Deep tunnelling of CD₃ in methacrolein

The CD₃ group of methacrolein (SMILES C=C(C)C=O), with the dihedral C(also bonded to H and H)–C–C–O near 180°, turns about its C–C bond. In cm⁻¹, on 2π-periodic functions,

H = −2.79 d²/dφ² + V, V = 481(1 − cos 3φ)/2 + (1 − cos 6φ)/2.

V was fitted to MP2/def2-TZVP energies along a relaxed scan, and F = 2.79 comes from the reduced moment of inertia; the rounded numbers define H.

The ground state, of energy E₀, has period 2π/3. The lowest level whose state gains a phase exp(2πi/3) over that angle lies higher by δ. Bound δ without subtracting two energies. All claims are about this model, not about experiment.

Bounds on E₀, δ and the integrals M and R are rounded outwards (lower ones down, upper ones up), but the tabulated q± and ψ± to the nearest. Ratios, percentages and bounds on δ come from the printed numbers.

Put θ = 3φ, let ψ be the ground state, and write M = ∫ψ² dθ and R = ∫ψ⁻² dθ over one period. Write the other state as fψ, with f(θ + 2π) = exp(2πi/3)f(θ). Then δ = min 25.11∫ψ²|f′|²/∫ψ²|f|². Over any period f changes by √3|f|, so by Cauchy–Schwarz 3|f|² ≤ R∫ψ²|f′|², and δ ≥ 75.33/(MR). Since 4·1 < 481, V rises all the way from θ = 0 to π, and ψ falls. Now try f = 1 + (exp(2πi/3) − 1)t, with t(θ) = R⁻¹∫₀^θ ψ⁻². It has |f|² = 1 − 3t(1 − t), and ψ²t ≤ θ/R up to π, so ∫ψ²|f|² ≥ M − 3π²/R and δ ≤ 75.33/(MR − 3π²).

A rough E₀ is enough. With c = cos θ, exp(2.07c) has local energy 133.9062 − 188.5223c + 106.5938c² ≥ 50.5, which is Barta's lower bound. The state cos^8(θ/2) has ⟨c⟩ = 8/9 and energy 25.11·8²/60 + 481/18 + 17/(9·10) ≈ 26.78 + 26.72 + 0.19. So 50.5 ≤ E₀ ≤ 53.7.

Start at the barrier top with ψ = 1, ψ′ = 0, and follow ψ″ = qψ, q = (V − E₀)/25.11, into the well. By Sturm's comparison a larger q makes ψ larger. On 8 steps of 22.5°, use q₊ = (max V − 50.5)/25.11 or q₋ = (min V − 53.7)/25.11, with values of ψ± at each step's end:

θ | V | q₋ | q₊ | ψ₋ | ψ₊
180° to 157.5° | 481.0 to 462.8 | 16.29 | 17.14 | 2.54 | 2.64
157.5° to 135° | 462.8 to 411.1 | 14.23 | 16.42 | 11.1 | 12.6
135° to 112.5° | 411.1 to 333.4 | 11.14 | 14.36 | 43.6 | 57.7
112.5° to 90° | 333.4 to 241.5 | 7.479 | 11.27 | 141 | 229
90° to 67.5° | 241.5 to 149.3 | 3.808 | 7.607 | 355 | 744
67.5° to 45° | 149.3 to 70.9 | 0.6866 | 3.935 | 672 | 1890
45° to 22.5° | 70.9 to 18.5 | −1.404 | 0.8141 | 936 | 3630
22.5° to 0° | 18.5 to 0.0 | −2.139 | −1.276 | held | 5150

The first entries are cosh(4.037π/8) and cosh(4.141π/8). ψ₋ is held constant from the step on which it would turn down, since the true ψ keeps rising. Integrating exactly, M ≤ 2∫ψ₊² ≤ 2.34×10⁷ and R ≤ 2∫ψ₋⁻² ≤ 0.498, which already proves δ ≥ 6.46×10⁻⁶ cm⁻¹. The table refines the steps, and its starred rows use 53.522 ≤ E₀ ≤ 53.523, from 11 plane waves and a Schur complement.

steps | M | R | δ | upper/lower | time
8 | [1480000, 2.34×10⁷] | [0.483, 0.498] | [6.46×10⁻⁶, 0.000106] | 16 | <1 ms
20 | [3510000, 1.14×10⁷] | [0.4841, 0.4890] | [1.35×10⁻⁵, 4.44×10⁻⁵] | 3.3 | 1 ms
100 | [5390000, 7540000] | [0.4847, 0.4872] | [2.05×10⁻⁵, 2.89×10⁻⁵] | 1.41 | 6 ms
500 | [5870000, 6940000] | [0.4849, 0.4870] | [2.22×10⁻⁵, 2.65×10⁻⁵] | 1.19 | 40 ms
2500 | [5970000, 6820000] | [0.4850, 0.4869] | [2.26×10⁻⁵, 2.61×10⁻⁵] | 1.15 | 200 ms
2500* | [6011000, 6063000] | [0.486764, 0.486787] | [2.552×10⁻⁵, 2.575×10⁻⁵] | 1.0090 | 200 ms
20000* | [6033800, 6040400] | [0.4867739, 0.4867772] | [2.5619×10⁻⁵, 2.5649×10⁻⁵] | 1.0012 | 1.3 s

At 2500 steps the rough E₀ accounts for 94% of ln(upper/lower). In the end E₀ is known to 0.001 cm⁻¹ and δ to 3.0×10⁻⁸, or 0.12% of itself; subtraction would need both levels to 10 digits (uncertified, it gives 2.5634×10⁻⁵). Half a tunnelling period of the CD₃ group in methacrolein is about 6.5×10⁻⁷ s. Mathieu's deep-well formula 150.66·√(2/π)·s^(3/4)·exp(−4√s), with s = 481/25.11 ≈ 19.1557 and the term 1(1 − cos 6φ)/2 ignored, gives 2.74×10⁻⁵, or 1.07 times the lower bound.

Gaps and ratios use the printed bounds unless stated. Intermediate decimals and uncertified values are each rounded from full precision. The final bounds are the row with 20000 steps, and the worked staircase is the first row.